A trapped atom with Weyl spin–orbit coupling

A spin-½ particle in three continuum dimensions has H = ½p² + ½r² + 2σ·p + 0.1σ·L, with Pauli matrices σ and ħ = m = 1. Enclose E, the lowest level of total angular momentum J = 1/2.

Bounds, including intermediate ones, are rounded outwards (lower ones down, upper ones up). Relative gaps and percentages come from the printed numbers.

The oscillator states (n, ℓ) in this sector have ℓ = 0 or 1, and energy 2n + ℓ + 3/2. On them σ·L = 0 and −2. The term in σ·p joins (n, 0) to (n, 1), with the squared element 4(n + 3/2), and (n, 1) to (n + 1, 0), with 4(n + 1). The sector is a chain with energies aᵢ and bonds bᵢ from i to i + 1:
i | n, ℓ | aᵢ | bᵢ²
0 | 0, 0 | 1.5 | 6
1 | 0, 1 | 2.3 | 4
2 | 1, 0 | 3.5 | 10
3 | 1, 1 | 4.3 | 8
4 | 2, 0 | 5.5 | 14
5 | 2, 1 | 6.3 | 12
6 | 3, 0 | 7.5 | 18
7 | 3, 1 | 8.3 | 16
8 | 4, 0 | 9.5 | 22
9 | 4, 1 | 10.3 | 20
10 | 5, 0 | 11.5 | 26
11 | 5, 1 | 12.3 | 24
12 | 6, 0 | 13.5 | 30
13 | 6, 1 | 14.3 | 28

Cutting the chain gives upper bounds. For lower bounds, Cauchy–Schwarz trades each bond b of the tail for shifts −w and −b²/w of its two sites. If the tail then stays above ε, there are at most as many levels below ε as negative pivots dᵢ = aᵢ − ε − bᵢ²/dᵢ₊₁.

Keep 6 sites, with w alternating between 2 and 2.4 from b₅ on. Site 6 becomes 7.5 − 2.4 − 12/2 ≥ −0.900, and site 7 becomes 8.3 − 2 − 18/2.4 ≥ −1.200. Every two sites these rise by 0 and 0.33. At ε = −1.426:
  d₅ = 7.726 − 2 ≈ 5.726
  d₄ = 6.926 − 14/5.726 ≈ 4.48101
  d₃ = 5.726 − 8/4.48101 ≈ 3.94069
  d₂ = 4.926 − 10/3.94069 ≈ 2.38837
  d₁ = 3.726 − 4/2.38837 ≈ 2.05122
  d₀ = 2.926 − 6/2.05122 ≈ 0.00091
With no negative pivots, E ≥ −1.426. The plain cut at ε = −1.394 has
  d₅ = 7.694
  d₄ = 6.894 − 14/7.694 ≈ 5.0744
  d₃ = 5.694 − 8/5.0744 ≈ 4.1175
  d₂ = 4.894 − 10/4.1175 ≈ 2.4653
  d₁ = 3.694 − 4/2.4653 ≈ 2.0715
  d₀ = 2.894 − 6/2.0715 ≈ −0.0025
With one negative pivot, E ≤ −1.394.

Keep 12 sites, with w alternating between 2 and 2.2 from b₁₁ on. Site 12 becomes 13.5 − 2.2 − 24/2 ≥ −0.7000000, and site 13 becomes 14.3 − 2 − 30/2.2 ≥ −1.3363637. Every two sites these rise by 0 and 0.18. At ε = −1.4213005:
  d₁₁ = 13.7213005 − 2 ≈ 11.7213005
  d₁₀ = 12.9213005 − 26/11.7213005 ≈ 10.7031166
  d₉ = 11.7213005 − 20/10.7031166 ≈ 9.8526859
  d₈ = 10.9213005 − 22/9.8526859 ≈ 8.6884068
  d₇ = 9.7213005 − 16/8.6884068 ≈ 7.8797661
  d₆ = 8.9213005 − 18/7.8797661 ≈ 6.63696874
  d₅ = 7.7213005 − 12/6.63696874 ≈ 5.91324618
  d₄ = 6.9213005 − 14/5.91324618 ≈ 4.553734602
  d₃ = 5.7213005 − 8/4.553734602 ≈ 3.964500708
  d₂ = 4.9213005 − 10/3.964500708 ≈ 2.398914773
  d₁ = 3.7213005 − 4/2.398914773 ≈ 2.053879863
  d₀ = 2.9213005 − 6/2.053879863 ≈ 0.00000013
With no negative pivots, E ≥ −1.4213005. The plain cut at ε = −1.4212959 has
  d₁₁ = 13.7212959
  d₁₀ = 12.9212959 − 26/13.7212959 ≈ 11.0264311446
  d₉ = 11.7212959 − 20/11.0264311446 ≈ 9.9074723938
  d₈ = 10.9212959 − 22/9.9074723938 ≈ 8.7007497177
  d₇ = 9.7212959 − 16/8.7007497177 ≈ 7.8823739083
  d₆ = 8.9212959 − 18/7.8823739083 ≈ 6.6377198848
  d₅ = 7.7212959 − 12/6.6377198848 ≈ 5.9134461853
  d₄ = 6.9212959 − 14/5.9134461853 ≈ 4.5538100785
  d₃ = 5.7212959 − 8/4.5538100785 ≈ 3.9645252262
  d₂ = 4.9212959 − 10/3.9645252262 ≈ 2.398925773
  d₁ = 3.7212959 − 4/2.398925773 ≈ 2.053882908
  d₀ = 2.9212959 − 6/2.053882908 ≈ −0.00000014
With one negative pivot, E ≤ −1.4212959.

In exact arithmetic, with gaps relative to the oscillator energy 1:
sites | first w | lower | upper | relative gap | seconds
1 | 3.2 | −1.8 | 1.6 | 3.4 | 0.02
2 | 2 | −1.7 | −0.5 | 1.2 | 0.04
3 | 2.7 | −1.48 | −0.99 | 0.49 | 0.04
4 | 2 | −1.47 | −1.24 | 0.23 | 0.04
5 | 2.5 | −1.430 | −1.343 | 0.087 | 0.04
6 | 2 | −1.426 | −1.394 | 0.032 | 0.04
8 | 2 | −1.4216 | −1.4189 | 0.0027 | 0.04
10 | 2 | −1.42132 | −1.42117 | 1.5e-4 | 0.03
12 | 2 | −1.4213005 | −1.4212959 | 4.6e-6 | 0.04
15 | 2.2 | −1.421300150 | −1.421300134 | 1.6e-8 | 0.05

The eigenstate's weights on sites 0 to 11 are about 0.22645, 0.32209, 0.22387, 0.14244, 0.05495, 0.02200, 0.00599, 0.00174, 3.7e-4, 8.3e-5, 1.4e-5 and 2.7e-6 (uncertified). Second-order perturbation theory from site 0 gives 1.5 − 6/0.8 ≈ −6.000, which is below the best lower bound by 458% of 1.

The lowest level at four values of J:
J | without σ·p | lower | upper
1/2 | 1.5 | −1.42131 | −1.42130
3/2 | 2.6 | −1.05597 | −1.05596
5/2 | 3.7 | −0.59228 | −0.59227
7/2 | 4.8 | −0.06592 | −0.06591
Of these, J = 1/2 is the lowest.